He⁺ at 0.3 bohr from a hard wall: a lower bound from the local energy, built term by term

An electron is kept in z > 0 by a hard wall, and is at distance b from a nucleus B of charge 2, fixed on the z axis at z = 0.3. Its distance from B's mirror image A is a. E is the ground-state energy. In atomic units
  H = −∇²/2 + V, with V = −2/b.
A large variational calculation gives E ≈ −0.80573 (computed), and the continuum starts at 0. The task is to prove a lower bound without a basis set.

The configurations are 0 ≤ a − b ≤ 0.6 ≤ a + b. Let c = (a² + b² − 0.36)/(2ab), the cosine of the angle between the directions to A and B. The lowest state is unique and has no nodes, so it is a function of a and b. With Δ = ∇²,
  |∇a|² = 1, |∇b|² = 1, ∇a·∇b = c, Δa = 2/a, Δb = 2/b.

The local energy of φ = exp(−S) is
  W = Hφ/φ = V + ΔS/2 − |∇S|²/2.
For any state ψ of this form, integration by parts gives ⟨ψ|H − W|ψ⟩ = ∫|∇ψ − ψ∇φ/φ|²/2 ≥ 0, so E ≥ inf W (Barta's inequality). Here S must be finite inside the region. It may have cusps, but no kink across a surface, which would add a delta function to W. W is concave in the coefficients of S, so optimizing them is a convex problem with one constraint for each configuration, and only a few constraints are active. Adding a multiple of f to S changes W at the rate Δf/2 − ∇S·∇f. It can raise the best bound by at most its coefficient times the sum of these rates, weighted by the active constraints' Lagrange multipliers. Limits are for ε → 0⁺. Where W diverges, the constraint is that its leading coefficient is not negative, and the rates are those of that coefficient. The rates use the printed coefficients. Multipliers and optimized values are only computed. The multipliers add up to 1, apart from those where W diverges, and negligible ones are left out. “Proved” means that W ≥ the bound, with its denominators cleared, was verified rigorously for all configurations by Bernstein subdivision. Proved bounds are rounded down, and the gaps and their percentages come from the bounds and E as printed.

Start with S = αb + βa + γ ln(a² − b²), for which
  W = β/a + (α − 2)/b − 2γa²/(a² − b²)² − 2γb²/(a² − b²)² + 4γabc/(a² − b²)² − (β + 2γa/(a² − b²))²/2 − (α − 2γb/(a² − b²))²/2 − c(α − 2γb/(a² − b²))(β + 2γa/(a² − b²)).
With γ = −0.1, β = −0.2 and α = 2.14, E ≥ −1.91 is proved, which leaves a gap of 1.1 to the computed E.
At the optimum, the active constraints are:
  (1) a = 1/ε + 0.6, b = 1/ε (far away, on the axis): W → −α²/2 − αβ − β²/2, multiplier 0.72
  (2) a = 0.475, b = 0.125 (between A and B): multiplier 0.28
Constraint (2) lies on a = 0.3 + 0.5ℓ, b = 0.3 − 0.5ℓ for some ℓ, where
  W = −γ(3 + 5ℓ)²/(18ℓ²) − γ(9 − 25ℓ²)/(9ℓ²) − γ(3 − 5ℓ)²/(18ℓ²) + 10β/(3 + 5ℓ) + 10(α − 2)/(3 − 5ℓ) − (γ(3 + 5ℓ)/(3ℓ) + γ(3 − 5ℓ)/(3ℓ) − α + β)²/2.

Each new term comes from a scan of simple ones, with constants sized from the variational wave function. Every candidate in turn is added, with all the coefficients roughly optimized, and one is picked by how much of the gap it closes, with a penalty for a long Δf. The other candidates shown are sampled afterwards, favouring those that gain, but leaving out any that beat it or nearly tie. Pairs of the candidates shown are tried too, though some may be skipped. A pair is kept only if it looks clearly better than those tried that include the term picked and have no tiny coefficient. The search also tries dropping a term that it added earlier, or changing any constant in it. These tries are reported only when they are adopted.

Round 1. About 55 candidates are tried for a term δf, including these:
  f = ln(0.5 + (a − b)²), Δf = 4(a − b)/(a(0.5 + (a − b)²)) − 4(a − b)/(b(0.5 + (a − b)²)) + 4(1 − c)/(0.5 + (a − b)²) + 8(a − b)²(c − 1)/(0.5 + (a − b)²)².
  f = ln(1 + a²), Δf = 6/(1 + a²) − 4a²/(1 + a²)².
  f = 1/a, Δf = 0.
  f = a², Δf = 6. It makes ε²W → −2δ² at a = 1/ε + 0.6, b = 1/ε, so δ = 0.
  f = ab/(3 + a + b), Δf = 2a/(b(3 + a + b)) + 2b/(a(3 + a + b)) + 2c/(3 + a + b) − 2a(2 + c)/(3 + a + b)² − 2b(2 + c)/(3 + a + b)² + 4ab(1 + c)/(3 + a + b)³.
  f = (a − b)⁶, Δf = 12(a − b)⁵/a − 12(a − b)⁵/b + 60(1 − c)(a − b)⁴.
  f = b/a, Δf = 2/(ab) − 2c/a².
With all the coefficients optimized again:
  f | rates at (1), (2) | weighted sum | best δ | bound
  ln(0.5 + (a − b)²) | 0, 3.8 | 1.1 | 1.4 | −1.13
  ln(1 + a²) | 0, 4.4 | 1.2 | 0.46 | −1.77
  1/a | 0, −13 | −3.6 | −0.40 | −1.28
  ab/(3 + a + b) | −0.97, 0.52 | −0.55 | −4.0 | −1.15
  (a − b)⁶ | 0, 0.90 | 0.25 | 0.35 | −1.82
  b/a | 0, 14 | 3.9 | 0.50 | −1.04
Keep b/a, so that S = αb + βa + γ ln(a² − b²) + δb/a.
With δ = 0.5, γ = −0.54, β = 0.27 and α = 1.17, E ≥ −1.04 is proved, which leaves a gap of 0.23.
At the optimum, the active constraints are:
  (1) a = 1.45, b = 0.85 (on the axis): multiplier 0.88
  (2) a = 1/ε + 0.6, b = 1/ε (far away, on the axis): W → −α²/2 − αβ − β²/2, multiplier 0.07
  (3) a = 0.425, b = 0.175 (between A and B): multiplier 0.05
  (4) a = 0.6 + ε, b = ε (at B): εW → α + 5δ/3 − 2, multiplier 0.099
Constraint (1) lies on a = 0.6 + b, where
  W = (α − 2)/b + 5δ/(b(3 + 5b)) + 5β/(3 + 5b) − 25δ/(3 + 5b)² − 2γ(3 + 5b)²/(25(0.36 + 1.2b)²) + 4γb(3 + 5b)/(5(0.36 + 1.2b)²) − 2γb²/(0.36 + 1.2b)² − (α + β + 5δ/(3 + 5b) − 25δb/(3 + 5b)² + 0.4γ(3 + 5b)/(0.36 + 1.2b) − 2γb/(0.36 + 1.2b))²/2.

Round 2. About 55 candidates are tried for a term ηf, including these:
  f = ln(20 + a² + b²), Δf = 4(1509 + 25a² + 25b²)/(25(20 + a² + b²)²).
  f = ln(2 + a² − b²), Δf = −36/(25(2 + a² − b²)²).
  f = 1/(a² + b²), Δf = −12/(a² + b²)² + 8a²/(a² + b²)³ + 8b²/(a² + b²)³ + 16abc/(a² + b²)³.
  f = ln(0.5 + a), Δf = 2/(a(0.5 + a)) − 1/(0.5 + a)².
  f = (a − b)⁵, Δf = 10(a − b)⁴/a − 10(a − b)⁴/b + 40(1 − c)(a − b)³.
  f = ln(a), Δf = 1/a².
With all the coefficients optimized again:
  f | rates at (1), (2), (3), (4) | weighted sum | best η | bound
  ln(20 + a² + b²) | 0.018, 0, 0.47, 0 | 0.039 | 0.22 | −1.033
  ln(2 + a² − b²) | −0.46, 0, 3.7, 0 | −0.22 | −0.20 | −1.009
  1/(a² + b²) | 0.83, 0, −190, 0 | −8.8 | −0.018 | −0.991
  ln(0.5 + a) | −0.35, 0, 9.4, 0 | 0.16 | 0.74 | −0.971
  (a − b)⁵ | −0.32, 0, 0.83, −0.65 | −0.30 | −0.17 | −1.010
  ln(a) | −0.53, 0, 19, 0 | 0.48 | 0.41 | −0.927
Keep ln(a), so that S = αb + βa + γ ln(a² − b²) + δb/a + η ln(a).
With η = 0.4, δ = 0.56, γ = −0.77, β = 0.2 and α = 1.07, E ≥ −0.931 is proved, which leaves a gap of 0.13.
At the optimum, the active constraints are:
  (1) a = 1.33, b = 0.99: multiplier 0.65
  (2) a = 1.75, b = 1.15 (on the axis): multiplier 0.34
  (3) a = 0.385, b = 0.215 (between A and B): multiplier 0.01
  (4) a = 0.6 + ε, b = ε (at B): εW → α + 5δ/3 − 2, multiplier 0.27

Round 3. About 50 candidates are tried for a term ζf, including these:
  f = ln(5 + a² − b²), Δf = −36/(25(5 + a² − b²)²).
  f = (a − b)⁶.
  f = ln(1 + a²).
  f = 1/(a² + b²).
  f = (a − b)², Δf = 12 − 4a/b − 4b/a − 4c.
  f = 1/(a + b), Δf = −18/(25ab(a + b)³).
With all the coefficients optimized again:
  f | rates at (1), (2), (3), (4) | weighted sum | best ζ | bound
  ln(5 + a² − b²) | 0.082, −0.21, 2.6, 0 | 0.0079 | no gain (meaning under about 1% of what is left to gain)
  (a − b)⁶ | 0.045, −0.14, 0.067, −0.47 | −0.14 | −0.21 | −0.914
  ln(1 + a²) | −0.047, −0.56, 9.9, 0 | −0.12 | −0.10 | −0.920
  1/(a² + b²) | 0.77, 0.41, −240, 0 | −1.8 | −0.0030 | −0.925
  (a − b)² | 0.38, −0.36, 11, −1.2 | −0.089 | −0.34 | −0.913
  1/(a + b) | 0.34, 0.25, −20, −2.8 | −0.65 | −0.19 | −0.851
Keep 1/(a + b), so that S = αb + βa + γ ln(a² − b²) + δb/a + η ln(a) + ζ/(a + b).
With ζ = −0.19, η = 0.33, δ = 0.28, γ = −0.885, β = 0.257 and α = 1.048, E ≥ −0.852 is proved, which leaves a gap of 0.046.
At the optimum, the active constraints are:
  (1) a = 2, b = 1.4 (on the axis): multiplier 0.56
  (2) a = 0.97, b = 0.72: multiplier 0.31
  (3) a = 1/ε + 0.6, b = 1/ε (far away, on the axis): W → −α²/2 − αβ − β²/2, multiplier 0.08
  (4) a = 0.73, b = 0.13 (on the axis): multiplier 0.05

Round 4. About 45 candidates are tried for a term κf, including these:
  f = b²/a, Δf = 6/a − 4bc/a².
  f = ab/(1 + a + b), Δf = 2a/(b(1 + a + b)) + 2b/(a(1 + a + b)) + 2c/(1 + a + b) − 2a(2 + c)/(1 + a + b)² − 2b(2 + c)/(1 + a + b)² + 4ab(1 + c)/(1 + a + b)³.
  f = 1/(a² + b²).
  f = (a − b)⁶.
  f = ab/(a + b), Δf = −2(9ab − 25a⁴ − 25a³b − 25ab³ − 25b⁴)/(25ab(a + b)³).
  f = a/(0.5 + b), Δf = 2/(a(0.5 + b)) − 2a/(b(0.5 + b)²) − 2c/(0.5 + b)² + 2a/(0.5 + b)³.
  f = ln(0.5 + a² − b²), Δf = −144/(25(1 + 2a² − 2b²)²).
With all the coefficients optimized again:
  f | rates at (1), (2), (3), (4) | weighted sum | best κ | bound
  b²/a | −0.13, −0.52, −1.3, 3.5 | −0.16 | −0.20 | −0.820
  ab/(1 + a + b) | −0.18, 0.15, −0.65, 2.8 | 0.034 | 1.5 | −0.826
  1/(a² + b²) | 0.25, 1.4, 0, 0.96 | 0.62 | 0.013 | −0.844
  (a − b)⁶ | −0.10, 0.033, 0, −2.9 | −0.19 | −0.18 | −0.833
  ab/(a + b) | −0.21, 0.076, −0.65, 4.6 | 0.084 | 0.51 | −0.824
  a/(0.5 + b) | −0.090, 1.1, 0, −11 | −0.26 | −0.12 | −0.830
  ln(0.5 + a² − b²) | −0.60, 1.9, 0, −1.3 | 0.19 | 0.22 | −0.826
Keep b²/a, so that S = αb + βa + γ ln(a² − b²) + δb/a + η ln(a) + ζ/(a + b) + κb²/a.
With κ = −0.2, ζ = −0.2, η = 0.41, δ = 0.126, γ = −0.98, β = 0.208 and α = 1.27, E ≥ −0.8208 is proved, which leaves a gap of 0.015.

In all, S = 1.27b + 0.208a − 0.98 ln(a² − b²) + 0.126b/a + 0.41 ln(a) − 0.2/(a + b) − 0.2b²/a
gives E ≥ −0.8208. The gap is 1.4% of the first one, and 1.9% of the binding energy. Optimized, all the terms give −0.8201, and leaving out one that was added earlier would give:
  without b/a: −0.836
  without ln(a): −0.960
  without 1/(a + b): −0.883